He₂³⁺ at a bond length of 1.5 in a trap, lowest σu state: bounding the mean square distance from the axis from both sides by a moment bootstrap

An electron moves around two fixed nuclei on the z axis: A, of charge 2, at z = −0.75, and B, of charge 2, at z = 0.75. Its distances are a from A, b from B and r from the origin. A harmonic trap of frequency 2 is centred on the origin. E is the lowest level with angular momentum 0 about the z axis that is odd in z. In atomic units, without the constant Coulomb energy between A and B,
  H = −∇²/2 + V, with V = −2/a − 2/b + 2r².
Take it as known from a trial state that E ≤ −0.79647. The trial state's other means are not bounds, however. The task is to bound the mean square distance from the axis in the exact state, without a basis set.

Use the prolate spheroidal coordinates λ = 2(a + b)/3 and μ = 2(a − b)/3, and let p = λ² − μ², so that λ ≥ 1, −1 ≤ μ ≤ 1 and V = 9(−1 + λ² + μ²)/8 − 16λ/(3p). The lowest state is unique and has no nodes beyond those that its symmetry forces, so it is χ times a function of λ and μ that is even in μ, where χ = z. As ∇²χ = 0, ∇²(χf) = χΔf, where Δf = ∇²f + 2∇χ·∇f/χ. Then
  |∇λ|² = 16(λ² − 1)/(9p), |∇μ|² = 16(1 − μ²)/(9p), ∇λ·∇μ = 0, Δλ = 64λ/(9p) − 32/(9λp), Δμ = 32/(9μp) − 64μ/(9p).
The quantity to bound is the mean of O = −9/16 + 9λ²/16 + 9μ²/16 − 9λ²μ²/16. In the trial state, which comes from a large variational calculation, this mean is about 0.23 (computed).

Let ψ be the lowest state, ⟨X⟩ the mean of X with weight |ψ|², and g = ∇ ln(ψ/χ). For any function f, ⟨f(H − E)⟩ = 0, which after integrating by parts reads
  ⟨f|g|²/2 + f(V − E) − Δf/4⟩ = 0.
For any vector field Y, integrating by parts gives
  ⟨Y·g + div Y/2⟩ = 0,
where div includes the weight |χ|², so that div(h∇v) = ∇h·∇v + hΔv. Here Y and ∇f must stay bounded near the charges, have no jumps, and grow at most like a power, so that no boundary term is left. The bootstrap keeps a few of these identities, forgets that they come from a wave function, and allows any probability distribution of the configuration and of g that satisfies them. The bound is the most extreme mean of any allowed distribution. An identity that this distribution already satisfies can't improve it alone. One that it violates may not either, if other distributions tie with it. To prove a bound, add the identities with multipliers, so that f and Y become sums. Completing the square in g gives
  ⟨f(V − E) − Δf/4 + div Y/2 − |Y|²/(2f)⟩ ≤ 0, provided that f ≥ 0.
As f ≥ 0, this stays true with E raised to −0.79647. Call the function in these brackets U. Then if O + U ≥ C everywhere, ⟨O⟩ ≥ C, and if O − U ≤ C everywhere, ⟨O⟩ ≤ C. “Proved” means that this was verified rigorously for all configurations by Bernstein subdivision. Proved bounds are rounded outwards. Limits are for ε → 0⁺, and a vanishing probability can still add to a mean that is large there. The distributions are rounded, so they meet even the kept identities only to within about 3% of their terms.

Each round scans a list of 26 simple identities for single additions, taking each f with its matching Y. It also looks for groups, by adding all the identities up to some degree and, if they gain, dropping the least useful in turn. It sets aside additions that gain too little, are numerically doubtful, or would bring more than 6 new identities or 14 in all. Of the rest it keeps the one with the largest estimate of ln(old gap/new gap)/(n + 1), even if another has a better bound. Here n is the number of identities added, and the gap is to the trial state's mean of O. Any other additions shown are picked afterwards, and only if their bounds are worse and don't nearly tie. The tests on the distributions also come afterwards, and play no part in the choice.

First the lower bound. Start with (1) and (2):
  (1) f = 1: ⟨|g|²⟩/2 + 9⟨−1 + λ² + μ²⟩/8 − 16⟨λ/p⟩/3 − E = 0.
  (2) Y = ∇λ: ⟨∇λ·g⟩ + 32⟨λ/p⟩/9 − 16⟨1/(λp)⟩/9 = 0.
These alone give nothing beyond the range of O itself (computed).

Round 1. Some of the candidate identities:
  (3) f = λ: ⟨λ|g|²⟩/2 + 8⟨1/(λp)⟩/9 − 16⟨λ/p⟩/9 − 16⟨λ²/p⟩/3 + 9⟨λ(−1 + λ² + μ²)⟩/8 − E⟨λ⟩ = 0.
  (4) Y = λ∇λ: ⟨λ∇λ·g⟩ + 40⟨λ²/p⟩/9 − 8⟨1/p⟩/3 = 0.
  (5) Y = μ∇μ: ⟨μ∇μ·g⟩ + 8⟨1/p⟩/3 − 40⟨μ²/p⟩/9 = 0.
  (6) f = λ²: ⟨λ²|g|²⟩/2 + 8⟨1/p⟩/3 − 40⟨λ²/p⟩/9 − 16⟨λ³/p⟩/3 − 9⟨λ²⟩/8 + 9⟨λ⁴⟩/8 + 9⟨λ²μ²⟩/8 − E⟨λ²⟩ = 0.
  (7) Y = λ²∇λ: ⟨λ²∇λ·g⟩ + 16⟨λ³/p⟩/3 − 32⟨λ/p⟩/9 = 0.
  (8) Y = μ⁴∇λ: ⟨μ⁴∇λ·g⟩ + 32⟨λμ⁴/p⟩/9 − 16⟨μ⁴/(λp)⟩/9 = 0.
  (9) f = μ⁴: ⟨μ⁴|g|²⟩/2 − 80⟨μ²/p⟩/9 + 112⟨μ⁴/p⟩/9 − 16⟨λμ⁴/p⟩/3 − 9⟨μ⁴⟩/8 + 9⟨λ²μ⁴⟩/8 + 9⟨μ⁶⟩/8 − E⟨μ⁴⟩ = 0.
Adding identities to those kept so far would give (computed):
  (3) and (4): no gain (meaning under about 1% of what is left to gain)
  (5): no gain
  (4): no gain
  (6) and (7): no gain
  (8): no gain
  (8) and (9): ⟨O⟩ ≥ 0.075
Keep (8) and (9). With f = 0.03 + 0.03μ⁴ and Y = (0.17 − 0.04μ⁴)∇λ, ⟨O⟩ ≥ 0.073 is proved.
The allowed distribution with the smallest ⟨O⟩ is about this one (computed), which no wave function has:
  probability 0.978 at λ = 1.21, μ = 0.84 (0.28 from B), with g = −3.34∇λ
  probability 0.022 at λ = 1.38, μ = 1 (on the axis, 0.29 from B), with g = −2.17∇λ

Round 2. Some of the candidate identities, tested on this distribution with E = −0.79647:
  (5) as above.
    Here the left side is 0 + 3.50 − 4.15 ≈ −0.65.
  (4) as above.
    Here the left side is −4.42 + 8.60 − 3.50 ≈ 0.68.
Adding identities to those kept so far would give (computed):
  (5): ⟨O⟩ ≥ 0.093
  (4): ⟨O⟩ ≥ 0.120
Keep (4). With f = 0.0966 + 0.05μ⁴ and Y = (0.26 + 0.11λ − 0.03μ⁴)∇λ, ⟨O⟩ ≥ 0.117 is proved.
The allowed distribution with the smallest ⟨O⟩ is about this one (computed), which no wave function has:
  probability 0.77 at λ = 1.356, μ = 0.82 (0.40 from B), with g = −3.32∇λ
  probability 0.17 at λ = 1, μ = 0.86 (between A and B, 0.11 from B), with g = −2.85∇λ
  probability 0.06 at λ = 2, μ = 1 (on the axis, 0.75 from B), with g = −3.07∇λ

Round 3. Some of the candidate identities, tested on this distribution with E = −0.79647:
  (5) as above.
    Here the left side is 0 + 3.55 − 4.21 ≈ −0.66.
  (10) Y = μ²∇λ: ⟨μ²∇λ·g⟩ + 32⟨λμ²/p⟩/9 − 16⟨μ²/(λp)⟩/9 = 0.
    Here the left side is −2.53 + 4.00 − 1.46 ≈ 0.01.
  (3) as above.
    Here the left side is 8.4 + 1.0 − 2.8 − 10.4 + 2.5 + 1.1 ≈ −0.2.
  (11) f = μ²: ⟨μ²|g|²⟩/2 − 8⟨1/p⟩/3 + 40⟨μ²/p⟩/9 − 16⟨λμ²/p⟩/3 − 9⟨μ²⟩/8 + 9⟨λ²μ²⟩/8 + 9⟨μ⁴⟩/8 − E⟨μ²⟩ = 0.
    Here the left side is 4.15 − 3.55 + 4.21 − 6.00 − 0.79 + 1.48 + 0.56 + 0.56 ≈ 0.62.
Adding identities to those kept so far would give (computed):
  (5): ⟨O⟩ ≥ 0.136
  (10): no gain
  (3): no gain
  (10) and (11): ⟨O⟩ ≥ 0.154
Keep (10) and (11). With f = 0.1846 + 0.09μ² + 0.036μ⁴ and Y = (0.53 + 0.18λ − 0.03μ² + 0.09μ⁴)∇λ, ⟨O⟩ ≥ 0.151 is proved.
The allowed distribution with the smallest ⟨O⟩ is about this one (computed), which no wave function has:
  probability 0.64 at λ = 1.329, μ = 0.66 (0.50 from B), with g = −3.35∇λ
  probability 0.19 at λ = 1.7, μ = 1 (on the axis, 0.53 from B), with g = −2.88∇λ
  probability 0.17 at λ = 1, μ = 0.66 (between A and B, 0.26 from B), with g = −3.1∇λ
  probability 0.52ε at λ = 1 + ε, μ = 1 (at B), with g = −2.48∇λ

Round 4. Some of the candidate identities, tested on this distribution with E = −0.79647:
  (5) as above.
    Here the left side is 0 + 3.05 − 3.12 ≈ −0.07.
  (3) as above.
    Here the left side is 7.27 + 0.87 − 2.44 − 9.07 + 2.28 + 1.07 ≈ −0.02.
  (12) Y = λμ∇μ: ⟨λμ∇μ·g⟩ + 8⟨λ/p⟩/3 − 40⟨λμ²/p⟩/9 = 0.
    Here the left side is 0 + 3.66 − 3.74 ≈ −0.08.
  (7) as above.
    Here the left side is −6.7 + 11.6 − 4.9 ≈ 0.0.
  (6) as above.
    Here the left side is 10.5 + 3.0 − 7.6 − 11.6 − 2.1 + 4.2 + 1.3 + 1.5 ≈ −0.8.
Adding identities to those kept so far would give (computed):
  (3): no gain
  (5): ⟨O⟩ ≥ 0.156
  (12): ⟨O⟩ ≥ 0.156
  (3), (5), (6), (7) and (12): ⟨O⟩ ≥ 0.187
Keep (3), (5), (6), (7) and (12). Leaving one of them out would give, for example (computed):
  (3), (5), (7) and (12) alone: ⟨O⟩ ≥ 0.157
  (3), (5), (6) and (12) alone: ⟨O⟩ ≥ 0.167
With f = 1.3676 − 0.8λ + 0.24λ² + 0.054μ² + 0.071μ⁴ and Y = (3.68 − 2.18λ + 0.9λ² − 0.45μ² + 0.292μ⁴)∇λ + (0.3λμ − 0.5μ)∇μ, ⟨O⟩ ≥ 0.185 is proved.

Now the upper bound. Start with (1) and (2).
With f = 1 and Y = 3∇λ, ⟨O⟩ ≤ 1.52 is proved.
The allowed distribution with the largest ⟨O⟩ is about this one (computed), which no wave function has:
  probability 1 at λ = 1.9, μ = 0 (in the midplane), with g = −3∇λ
  probability 2.6ε at λ = 1 + ε, μ = 1 (at B), with g = −3∇λ

Round 1. Some of the candidate identities, tested on this distribution with E = −0.79647:
  (3) as above.
    Here the left side is 11.0 + 1.3 − 3.2 − 12.3 + 5.6 + 1.5 ≈ 3.9.
  (4) as above.
    Here the left side is −7.3 + 10.2 − 4.2 ≈ −1.3.
  (10) as above.
    Here the left side is 0 + 4.62 − 2.31 ≈ 2.31.
  (6) as above.
    Here the left side is 20.9 + 4.2 − 10.2 − 17.1 − 4.1 + 14.7 + 0 + 2.9 ≈ 11.3.
  (7) as above.
    Here the left side is −13.9 + 17.1 − 6.5 ≈ −3.3.
Adding identities to those kept so far would give (computed):
  (3) and (4): ⟨O⟩ ≤ 0.92
  (10): ⟨O⟩ ≤ 0.64
  (6) and (7): ⟨O⟩ ≤ 0.90
Keep (10). With f = 0.53 and Y = (1 + 0.6μ²)∇λ, ⟨O⟩ ≤ 0.65 is proved.
The allowed distribution with the largest ⟨O⟩ is about this one (computed), which no wave function has:
  probability 0.65 at λ = 1.334, μ = 1 (on the axis, 0.25 from B), with g = −3.02∇λ
  probability 0.18 at λ = 2.7, μ = 0 (in the midplane), with g = −1.89∇λ
  probability 0.17 at λ = 1, μ = 0 (between A and B, in the midplane), with g = −1.89∇λ
  probability 0.7ε at λ = 1 + ε, μ = 1 (at B), with g = −3.02∇λ

Round 2. Some of the candidate identities, tested on this distribution with E = −0.79647:
  (13) Y = λμ³∇μ: ⟨λμ³∇μ·g⟩ + 40⟨λμ²/p⟩/9 − 56⟨λμ⁴/p⟩/9 = 0.
    Here the left side is 0 + 6.50 − 9.10 ≈ −2.60.
  (4) as above.
    Here the left side is −6.06 + 9.71 − 3.68 ≈ −0.03.
  (3) as above.
    Here the left side is 8.4 + 1.0 − 3.0 − 11.6 + 5.2 + 1.2 ≈ 1.2.
Adding identities to those kept so far would give (computed):
  (13): ⟨O⟩ ≤ 0.44
  (4): no gain
  (3) and (4): ⟨O⟩ ≤ 0.54
Keep (13). With f = 1.027 and Y = (2.4 + 0.5μ²)∇λ − 0.22λμ³∇μ, ⟨O⟩ ≤ 0.44 is proved.
The allowed distribution with the largest ⟨O⟩ is about this one (computed), which no wave function has:
  probability 0.59 at λ = 1.5, μ = 0 (in the midplane), with g = −2.34∇λ
  probability 0.25 at λ = 1.364, μ = 0.91 (0.34 from B), with g = −2.74∇λ + 0.22∇μ
  probability 0.16 at λ = 1, μ = 0.56 (between A and B, 0.33 from B), with g = −2.49∇λ + 0.038∇μ

Round 3. Some of the candidate identities, tested on this distribution with E = −0.79647:
  (14) f = λ³: ⟨λ³|g|²⟩/2 + 16⟨λ/p⟩/3 − 8⟨λ³/p⟩ − 16⟨λ⁴/p⟩/3 − 9⟨λ³⟩/8 + 9⟨λ⁵⟩/8 + 9⟨λ³μ²⟩/8 − E⟨λ³⟩ = 0.
    Here the left side is 8.9 + 5.1 − 13.9 − 12.8 − 3.1 + 6.5 + 0.6 + 2.2 ≈ −6.5.
  (5) as above.
    Here the left side is 0.02 + 1.97 − 1.22 ≈ 0.77.
  (4) as above.
    Here the left side is −3.43 + 5.66 − 1.97 ≈ 0.26.
  (11) as above.
    Here the left side is 1.15 − 1.97 + 1.22 − 1.85 − 0.29 + 0.49 + 0.21 + 0.20 ≈ −0.84.
  (3) as above.
    Here the left side is 4.29 + 0.52 − 1.70 − 6.79 + 1.95 + 1.10 ≈ −0.63.
  (15) Y = λ³∇λ: ⟨λ³∇λ·g⟩ + 56⟨λ⁴/p⟩/9 − 40⟨λ²/p⟩/9 = 0.
    Here the left side is −7.2 + 14.9 − 5.7 ≈ 2.0.
Adding identities to those kept so far would give (computed):
  (5): ⟨O⟩ ≤ 0.397
  (4): ⟨O⟩ ≤ 0.402
  (11): ⟨O⟩ ≤ 0.388
  (3) and (4): ⟨O⟩ ≤ 0.402
  (14) and (15): ⟨O⟩ ≤ 0.335
Keep (14) and (15). Leaving one of them out would give, for example (computed):
  (14) alone: no gain
With f = 1.201 + 0.023λ³ and Y = (2.86 + 0.47μ² + 0.15λ³)∇λ − 0.26λμ³∇μ, ⟨O⟩ ≤ 0.337 is proved.
The allowed distribution with the largest ⟨O⟩ is about this one (computed), which no wave function has:
  probability 0.51 at λ = 1.455, μ = 0.92 (0.40 from B), with g = −2.92∇λ + 0.23∇μ
  probability 0.29 at λ = 1, μ = 0.74 (between A and B, 0.20 from B), with g = −2.67∇λ + 0.086∇μ
  probability 0.2 at λ = 1.85, μ = 0 (in the midplane), with g = −2.83∇λ

Round 4. Some of the candidate identities, tested on this distribution with E = −0.79647:
  (3) as above.
    Here the left side is 6.81 + 0.84 − 2.37 − 9.02 + 2.83 + 1.12 ≈ 0.21.
  (4) as above.
    Here the left side is −4.70 + 7.51 − 2.94 ≈ −0.13.
  (5) as above.
    Here the left side is 0.06 + 2.94 − 3.07 ≈ −0.07.
Adding identities to those kept so far would give (computed):
  (3) and (4): ⟨O⟩ ≤ 0.292
  (5): ⟨O⟩ ≤ 0.333
Keep (3) and (4). Leaving one of them out would give, for example (computed):
  (3) alone: ⟨O⟩ ≤ 0.314
  (4) alone: ⟨O⟩ ≤ 0.310
With f = 2.0554 − λ + 0.185λ³ and Y = (4.78 − 2.7λ + 0.5μ² + 0.7λ³)∇λ − 0.23λμ³∇μ, ⟨O⟩ ≤ 0.295 is proved.

Together, 0.185 ≤ ⟨O⟩ ≤ 0.295.